Casimir inequalities for the spin-2 Heisenberg diamond chain

Each cell n ∈ ℤ has spins aₙ, bₙ and cₙ of length 2 (ħ = 1), and

H = Σₙ [2 (aₙ·bₙ + aₙ·cₙ + bₙ·aₙ₊₁ + cₙ·aₙ₊₁) + bₙ·cₙ].

Bound the ground-state energy per cell, e, in exact rationals by adding angular momenta.

Bounds are rounded outwards (lower ones down, upper ones up), but a fraction's decimal after ≈ is rounded to the nearest. The gap and percentages come from the printed bounds, and the one after “at most” is rounded up.

Averaged over n, let x = ⟨aₙ·bₙ + aₙ·cₙ + bₙ·aₙ₊₁ + cₙ·aₙ₊₁⟩/4 and y = ⟨bₙ·cₙ⟩, so that e = 8x + y. A block here is two groups of spins, with one coupling inside each and one between them. The pairs in a group of total length A add up to [A(A + 1) − Σs(s + 1)]/2, and groups of lengths A ≥ B have a scalar product in [−B(A + 1), AB]. A block's lowest level, averaged over its images under the lattice's symmetries, is a linear inequality on the means, and a linear program combines these.

Single bonds give x ≥ −6 and y ≥ −6, so e ≥ −48 − 6 = −54.

Blocks of three spins:
- a₁·(b₁ + c₁) ≥ −2×(4 + 1), so x ≥ −5 (the last optimum had −6).
- With b₁ + c₁ of length 0, 1, 2, 3 or 4, 2 a₁·(b₁ + c₁) + b₁·c₁ is at least −6, −11, −15, −16 or −16, so 4x + y ≥ −16 (was −30).
Then e = 4x + (4x + y) ≥ −20 − 16 = −36. An optimal point is x = −5, y = 4.

Blocks of four spins:
- a₂·(b₁ + c₁ + b₂) ≥ −2×(6 + 1), so x ≥ −14/3 (was −5).
- With b₁ + c₁ of length 0, 1, 2, 3 or 4, 4 (a₁ + a₂)·(b₁ + c₁) + 5 b₁·c₁ is at least −30, −45, −55, −60 or −60, so 16x + 5y ≥ −60.
Then e = (24/5)x + (1/5)(16x + 5y) ≥ −112/5 − 12 = −172/5 = −34.4. An optimal point is x = −14/3, y = 44/15.

Blocks of five spins:
- a₂·(b₁ + c₁ + b₂ + c₂) ≥ −2×(8 + 1), so x ≥ −9/2 (was −14/3).
Then e = (24/5)x + (1/5)(16x + 5y) ≥ −108/5 − 12 = −168/5 = −33.6. An optimal point is x = −9/2, y = 12/5. Such blocks of six gain nothing in x and y alone.

Bring in the uncoupled p = ⟨bₙ·cₙ₊₁ + cₙ·bₙ₊₁⟩/2 and q = ⟨bₙ·bₙ₊₁ + cₙ·cₙ₊₁⟩/2, which must cancel in the end:
- With b₁ + c₁ + b₂ + c₂ of length 0, 1, 2, 3, 4, 5, 6, 7 or 8, 4 a₂·(b₁ + c₁ + b₂ + c₂) + b₁·c₁ + b₁·b₂ + b₁·c₂ + c₁·b₂ + c₁·c₂ + b₂·c₂ is at least −12, −23, −33, −38, −42, −45, −47, −48 or −48, so 8x + y + p + q ≥ −24.
- Of the 25 choices of length for b₁ + c₁ and b₂ + c₂, −5 (b₁ + c₁)·(b₂ + c₂) + 3 b₁·c₁ + 5 b₂·c₂ is least at (0, 0), (4, 3) and (4, 4), the first giving 0 − 18 − 30 = −48, so 4y − 5p − 5q ≥ −24.
Then e = (32/9)x + (5/9)(8x + y + p + q) + (1/9)(4y − 5p − 5q) ≥ −16 − 40/3 − 8/3 = −32. An optimal point is x = −9/2, y = 4, p = 4, q = 4.

All two-group blocks of up to six among seven consecutive spins (ordered a₁, b₁, c₁, a₂, …), with 9 unknowns, stay at −32. The uncoupled p and q were picked with hindsight, by trying subsets of the means in this program's certificate.

From above, take products of blocks in which two groups at full length are coupled to their least total spin. The projection theorem gives the moments, and a bond between blocks has their product. Periods of 1, 2 and 3 cells were searched.
- Single spins, repeated every cell: point a₁ up and b₁, c₁ down. Then x = −4 and y = 4, so e ≤ −28.
- Pairs: nothing lower was found.
- Up to five spins, repeated every two cells: couple b₁ + c₁ + b₂ + c₂ (spin 8) with a₂ to total spin 6, pointing down, so that, for example, ⟨b₁·a₂⟩ = −9/2, ⟨bᶻ₁⟩ = −27/14 and ⟨aᶻ₂⟩ = 12/7; point a₁ up. Then x = (−4×27/7 − 4×9/2)/8 = −117/28 and y = 4, so e ≤ −206/7 ≈ −29.4286.

Numerically, weighted clusters of 6 spins certify e ≥ −32.00001 (0.2 s for the best cluster tried), and a matrix-product state of bond dimension 32 certifies e ≤ −31.537 (1 s). The gap between the rational bounds −32 and −206/7 is 2.571, about 8.2% of |e| ≈ 31.537. By the numerical bounds, the rational lower bound's own error is at most 19% of that gap.

The matrix-product state has x = −4.442, y = 4.000, p = 3.820 and q = 3.820 (uncertified). Its excess over −32, which includes its own error, is the sum of each inequality's slack times its multiplier:

inequality | slack | multiplier | product
x ≥ −9/2 | 0.058 | 32/9 | 0.206
8x + y + p + q ≥ −24 | 0.104 | 5/9 | 0.058
4y − 5p − 5q ≥ −24 | 1.800 | 1/9 | 0.200

These products, from the rounded means, add up to 0.464.

With coupling J on the y bonds, e = 8x + Jy. Keep to coupled pairs. Other blocks then matter too:
- With b₁ + c₁ of length 0, 1, 2, 3 or 4, 3 (a₁ + a₂)·(b₁ + c₁) + 5 b₁·c₁ is at least −30, −40, −45, −45 or −40, so 12x + 5y ≥ −45.
- With b₁ + c₁ of length 0, 1, 2, 3 or 4, 2 (a₁ + a₂)·(b₁ + c₁) + 5 b₁·c₁ is at least −30, −35, −35, −30 or −20, so 8x + 5y ≥ −35.
- With b₁ + c₁ of length 0, 1, 2, 3 or 4, (a₁ + a₂)·(b₁ + c₁) + 5 b₁·c₁ is at least −30, −30, −25, −15 or 0, so 4x + 5y ≥ −30.

J | optimal x, y | e ≥
0 to 5/2 | −9/2, 12/5 | −36 + (12/5)J
5/2 to 10/3 | −15/4, 0 | −30
10/3 to 5 | −5/2, −3 | −20 − 3J
5 to 8 | −5/4, −5 | −10 − 5J